A one-dimensional mixture of three Bose gases and one Fermi gas with contact repulsion

Spinless particles fill an infinite line, with ħ = 1, total density 1 and pair potentials λc δ(x − x′). We bound the ground-state energy per particle, E, at λ = 0.02, 0.2, 0.5 and 10.

Species | Density | Mass | c with A | c with B | c with C | c with D
A (boson) | 0.1 | 1 | 4 | 3 | 4 | 2
B (boson) | 0.4 | 1.25 | 3 | 3 | 3 | 0
C (boson) | 0.4 | 1.25 | 4 | 3 | 4 | 1
D (fermion) | 0.1 | 2 | 2 | 0 | 1 | –

Bounds on E and e(γ) are rounded outwards (lower ones down, upper ones up). Gaps come from the printed numbers.

A Lieb–Liniger gas of density n, inverse mass μ and coupling g has the energy density μn³e(γ)/2, with γ = g/(μn). Here e rises from γ at weak coupling to π²/3, and is enclosed from its integral equation, at the unrounded γ. The lowest state of any symmetry is bosonic, so this is a lower bound for any set of species that share μ and g. Split H into such pieces, where the μ's of those that hold a species add to at most its 1/mass, and the g's of those that hold a pair to at most its λc. The pieces' energies add to a lower bound. Like fermions never meet, so their coupling counts as ∞.

λ | Piece | n | μ | g | γ | e(γ) ≥ | Energy
0.02 | ABC | 0.9 | 0.7 | 0.06 | 0.0952 | 0.08335 | 0.021267
0.02 | ACD | 0.6 | 0.098 | 0.02 | 0.340 | 0.2633 | 0.002787
0.02 | D | 0.1 | 0.402 | ∞ | ∞ | 3.289 | 0.000661
So E ≥ 0.02471. Unused coupling: AD 0.02.
0.2 | ABC | 0.9 | 0.67 | 0.6 | 0.995 | 0.6367 | 0.15549
0.2 | ACD | 0.6 | 0.125 | 0.2 | 2.67 | 1.260 | 0.01701
0.2 | D | 0.1 | 0.375 | ∞ | ∞ | 3.289 | 0.00062
So E ≥ 0.1731. Unused coupling: AD 0.2.
0.5 | ABC | 0.9 | 0.71 | 1.5 | 2.35 | 1.1649 | 0.30147
0.5 | ACD | 0.6 | 0.09 | 0.5 | 9.26 | 2.2555 | 0.02192
0.5 | D | 0.1 | 0.41 | ∞ | ∞ | 3.2898 | 0.00067
So E ≥ 0.3240. Unused coupling: AD 0.5.
10 | ABC | 0.9 | 0.8 | 30 | 41.7 | 2.996 | 0.87363
10 | AD | 0.2 | 0.2 | 10 | 250 | 3.237 | 0.00259
10 | D | 0.1 | 0.3 | ∞ | ∞ | 3.289 | 0.00049
So E ≥ 0.8767. Unused coupling: AC 10, AD 10, CC 10, CD 10.

From above, a group of species shares one Lieb–Liniger wavefunction, with μ averaged over its particles and g over its pairs. Groups that overlap are independent, and add the mean field λc n n′ for each two of their species. Separate domains divide the line; n is then the density inside one, and its energy is weighted by its share.

λ | Group | Domain (share) | n | μ | g | γ | e(γ) ≤ | Energy
0.02 | ABC | 1 (1) | 0.9 | 37/45 | 134/2025 | 0.0894 | 0.07860 | 0.023556
0.02 | D | 1 (1) | 0.1 | 0.5 | ∞ | ∞ | 3.290 | 0.000823
Mean field adds 0.001200, so E ≤ 0.02558.
0.2 | A | 1 (0.12) | 5/6 | 1 | 0.8 | 0.960 | 0.6195 | 0.02151
0.2 | BC | 2 (0.88) | 10/11 | 0.8 | 0.65 | 0.894 | 0.5861 | 0.15500
0.2 | D | 2 (0.88) | 5/44 | 0.5 | ∞ | ∞ | 3.290 | 0.00106
Mean field adds 0.00909, so E ≤ 0.1867.
0.5 | A | 1 (0.12) | 5/6 | 1 | 2 | 2.40 | 1.1815 | 0.04102
0.5 | B | 2 (0.42) | 20/21 | 0.8 | 1.5 | 1.97 | 1.0396 | 0.15087
0.5 | D | 2 (0.42) | 5/21 | 0.5 | ∞ | ∞ | 3.2899 | 0.00466
0.5 | C | 3 (0.46) | 20/23 | 0.8 | 2 | 2.88 | 1.3189 | 0.15956
So E ≤ 0.3562.
10 | A | 1 (0.12) | 5/6 | 1 | 40 | 48.0 | 3.0325 | 0.10530
10 | B | 2 (0.44) | 10/11 | 0.8 | 30 | 41.3 | 2.9935 | 0.39583
10 | D | 2 (0.44) | 5/22 | 0.5 | ∞ | ∞ | 3.2899 | 0.00425
10 | C | 3 (0.44) | 10/11 | 0.8 | 40 | 55.0 | 3.0635 | 0.40509
So E ≤ 0.9105.

Method | λ = 0.02 | λ = 0.2 | λ = 0.5 | λ = 10
E ≥, pieces of one species (0.04 s per λ) | 0.01021 | 0.0586 | 0.0960 | 0.1647
E ≥, pieces of up to two species (0.1 s) | 0.01972 | 0.1339 | 0.2463 | 0.6271
E ≥, pieces of up to three species (0.1 s) | 0.02471 | 0.1731 | 0.3240 | 0.8767
E ≥, pieces of up to four species (0.1 s) | 0.02471 | 0.1731 | 0.3240 | 0.8767
E ≤, all independent | 0.02662 | 0.2227 | 0.5061 | 8.3648
E ≤, one group | 1.29950 | 1.2995 | 1.2995 | 1.2995
E ≤, all apart | 0.04572 | 0.2600 | 0.4734 | 1.1873
E ≤, best grouping | 0.02558 | 0.1867 | 0.3562 | 0.9105
best gap/upper bound | 3.4% | 7.3% | 9.0% | 3.7%